Casimir bounds for a Heisenberg magnet on a graph of eleven sites and 14 bonds

Site i has spin sᵢ and spin vector Sᵢ (ħ = 1). Enclose the lowest eigenvalue E₀ of
  (a) H = 3S₁·S₂ + 3S₂·S₃ + S₂·S₄ + 2S₃·S₅ + 2S₄·S₅ + 3S₄·S₆ + 3S₄·S₇ + 3S₅·S₈ + 3S₆·S₉ + S₇·S₈ + 2S₇·S₉ + 2S₇·S₁₀ + S₉·S₁₁ + 2S₁₀·S₁₁, with all spins 1/2
  (b) H = 2S₁·S₂ + S₂·S₃ + S₂·S₄ + 3S₃·S₅ + S₄·S₅ + S₄·S₆ + 3S₄·S₇ + 2S₅·S₈ + S₆·S₉ + 2S₇·S₈ + S₇·S₉ + S₇·S₁₀ + S₉·S₁₁ + S₁₀·S₁₁, with spin 1 on sites 1, 3, 5, 6, 9, 10 and 11; 1/2 on sites 2, 4, 7 and 8
  (c) H = 2S₁·S₂ + 2S₂·S₃ + 3S₂·S₄ + 5S₃·S₅ + 2S₄·S₅ + 2S₄·S₆ + 5S₄·S₇ + 3S₅·S₈ + 2S₆·S₉ + 3S₇·S₈ + 5S₇·S₉ + 3S₇·S₁₀ + 5S₉·S₁₁ + 5S₁₀·S₁₁, with spin 1 on sites 1, 3, 4, 6, 7, 9 and 11; 1/2 on sites 2, 5, 8 and 10

Bounds are rounded outwards (lower ones down, upper ones up). Percentages come from the rounded numbers as printed.

(a) Giving each term its own lowest eigenvalue, E₀ ≥ −93/4. Larger blocks can do better, and the addition of angular momenta solves some of them.

If the spins of two groups of sites add up to p ≥ q, the scalar product of their spin vectors is at least −q(p + 1). Allowing stars (a site with some of its neighbours), write H as the sum of the left sides in
  S₅·S₈ ≥ −(1/2)·(3/2) = −3/4
  S₆·S₉ ≥ −3/4
  S₁₀·S₁₁ ≥ −3/4
  3S₂·(S₁ + S₃) ≥ −3·(1/2)·2 = −3
  S₄·(S₅ + S₆ + S₇) ≥ −(1/2)·(5/2) = −5/4
  S₄·(S₂ + S₅ + S₆ + S₇) ≥ −(1/2)·3 = −3/2
  2S₅·(S₃ + S₈) ≥ −2·(1/2)·2 = −2
  S₆·(S₄ + S₉) ≥ −(1/2)·2 = −1
  S₇·(S₄ + S₈ + S₉ + S₁₀) ≥ −3/2
  S₉·(S₆ + S₇ + S₁₁) ≥ −5/4
  S₁₀·(S₇ + S₁₁) ≥ −1
The shared terms add up: 1 + 2 = 3 for S₅·S₈; 1 + 1 + 1 = 3 for S₆·S₉, S₄·S₆, S₄·S₇; 1 + 1 = 2 for S₁₀·S₁₁, S₄·S₅, S₇·S₉, S₇·S₁₀. So E₀ ≥ −59/4 = −14.75. Allowing bipartite blocks (two groups with every bond between them) gains nothing.

For an upper bound, take the state with
  S₁ + S₃ (spin 1) and S₂ coupled to spin 1/2 up, with scalar product −1 and ⟨S₁ᶻ⟩ = ⟨S₃ᶻ⟩ = 1/3, ⟨S₂ᶻ⟩ = −1/6
  S₆ + S₇ (spin 1) and S₄ + S₉ (spin 1) coupled to spin 0, with scalar product −2
  the singlets S₁₀·S₁₁ = S₅·S₈ = −3/4
In a group of sites at its largest spin p, Sᵢ acts as sᵢ/p times the group's spin, and an inner bond gives sᵢsⱼ. The moments follow from a rule: if spins p and q are coupled to total spin S with Sᶻ = S, the first has the mean z component [S(S+1) + p(p+1) − q(q+1)]/(2S + 2). A bond between separate factors of the state gives ⟨Sᵢᶻ⟩⟨Sⱼᶻ⟩. This gives ⟨H⟩ = 3·(−1/2) + 3·(−1/2) + 3·(−1/2) + 3·(−1/2) + 3·(−3/4) + 3·(−1/2) + 2·(−1/2) + 2·(−3/4) = −49/4 = −12.25.

Hence −14.75 ≤ E₀ ≤ −12.25, a gap of 20% of the trial energy's depth below the spectrum's mean (at 0). Numerically (uncertified) E₀ ≈ −13.1946, so the lower bound has 62% of the slack.

(b) Term by term, E₀ ≥ −51/2.

Allowing stars, write H as the sum of the left sides in
  2S₁·S₂ ≥ −2
  S₁₀·S₁₁ ≥ −1·2 = −2
  S₃·(S₂ + S₅) ≥ −1·(5/2) = −5/2
  S₄·(S₂ + S₅ + S₆ + S₇) ≥ −(1/2)·4 = −2
  2S₅·(S₃ + S₈) ≥ −2·1·(5/2) = −5
  S₇·(S₄ + S₈) ≥ −1
  S₇·(S₄ + S₈ + S₉ + S₁₀) ≥ −2
  S₉·(S₆ + S₁₁) ≥ −1·3 = −3
Here 1 + 2 = 3 for S₃·S₅; 1 + 1 + 1 = 3 for S₄·S₇; 1 + 1 = 2 for S₇·S₈. So E₀ ≥ −39/2 = −19.5. Allowing bipartite blocks gains nothing.

For an upper bound, take the state with
  S₁ and S₂ coupled to spin 1/2 up, with scalar product −1 and ⟨S₁ᶻ⟩ = 2/3, ⟨S₂ᶻ⟩ = −1/6
  S₅ and S₃ + S₈ (spin 3/2) coupled to spin 1/2 up, with scalar product −5/2 and ⟨S₃ᶻ⟩ = 5/9, ⟨S₅ᶻ⟩ = −1/3, ⟨S₈ᶻ⟩ = 5/18
  S₆ + S₇ + S₁₁ (spin 5/2) and S₄ + S₉ + S₁₀ (spin 5/2) coupled to spin 0, with scalar product −35/4
This gives ⟨H⟩ = 2·(−1) + (−1/6)·(5/9) + 3·(−5/3) − 7/10 + 3·(−7/20) + 2·(−5/6) − 7/5 − 7/10 − 7/10 − 7/5 − 7/5 = −8699/540 ≤ −16.1092.

Hence −19.5 ≤ E₀ ≤ −16.1092, a gap of 21% of the trial energy's depth below the spectrum's mean (at 0). Numerically E₀ ≈ −17.4381, so the lower bound has 61% of the slack.

(c) Term by term, E₀ ≥ −261/4.

Allowing stars, write H as the sum of the left sides in
  2S₃·S₅ ≥ −2
  2S₁₀·S₁₁ ≥ −2
  S₂·(S₁ + S₃) ≥ −(1/2)·3 = −3/2
  S₂·(S₁ + S₃ + S₄) ≥ −2
  2S₄·(S₂ + S₅ + S₆ + S₇) ≥ −2·1·4 = −8
  3S₅·(S₃ + S₈) ≥ −3·(1/2)·(5/2) = −15/4
  3S₇·(S₄ + S₈ + S₉ + S₁₀) ≥ −3·1·4 = −12
  2S₉·(S₆ + S₇ + S₁₁) ≥ −8
  3S₁₁·(S₉ + S₁₀) ≥ −3·1·(5/2) = −15/2
Here 2 + 3 = 5 for S₃·S₅, S₁₀·S₁₁, S₄·S₇, S₉·S₁₁; 1 + 1 = 2 for S₁·S₂, S₂·S₃; 1 + 2 = 3 for S₂·S₄; 3 + 2 = 5 for S₇·S₉. So E₀ ≥ −187/4 = −46.75. Allowing bipartite blocks gains nothing.

For an upper bound, take the state with
  S₁ and S₂ coupled to spin 1/2 up, with scalar product −1 and ⟨S₁ᶻ⟩ = 2/3, ⟨S₂ᶻ⟩ = −1/6
  S₃ and S₅ coupled to spin 1/2 up, with scalar product −1 and ⟨S₃ᶻ⟩ = 2/3, ⟨S₅ᶻ⟩ = −1/6
  S₄ + S₈ + S₉ + S₁₀ (spin 3) and S₆ + S₇ + S₁₁ (spin 3) coupled to spin 0, with scalar product −12
This gives ⟨H⟩ = 2·(−1) + 2·(−1/6)·(2/3) + 5·(−1) + 2·(−4/3) + 5·(−4/3) + 2·(−4/3) + 3·(−2/3) + 5·(−4/3) + 3·(−2/3) + 5·(−4/3) + 5·(−2/3) = −359/9 ≤ −39.8888.

Hence −46.75 ≤ E₀ ≤ −39.8888, a gap of 17% of the trial energy's depth below the spectrum's mean (at 0). Numerically E₀ ≈ −43.7377, so the upper bound has 56% of the slack.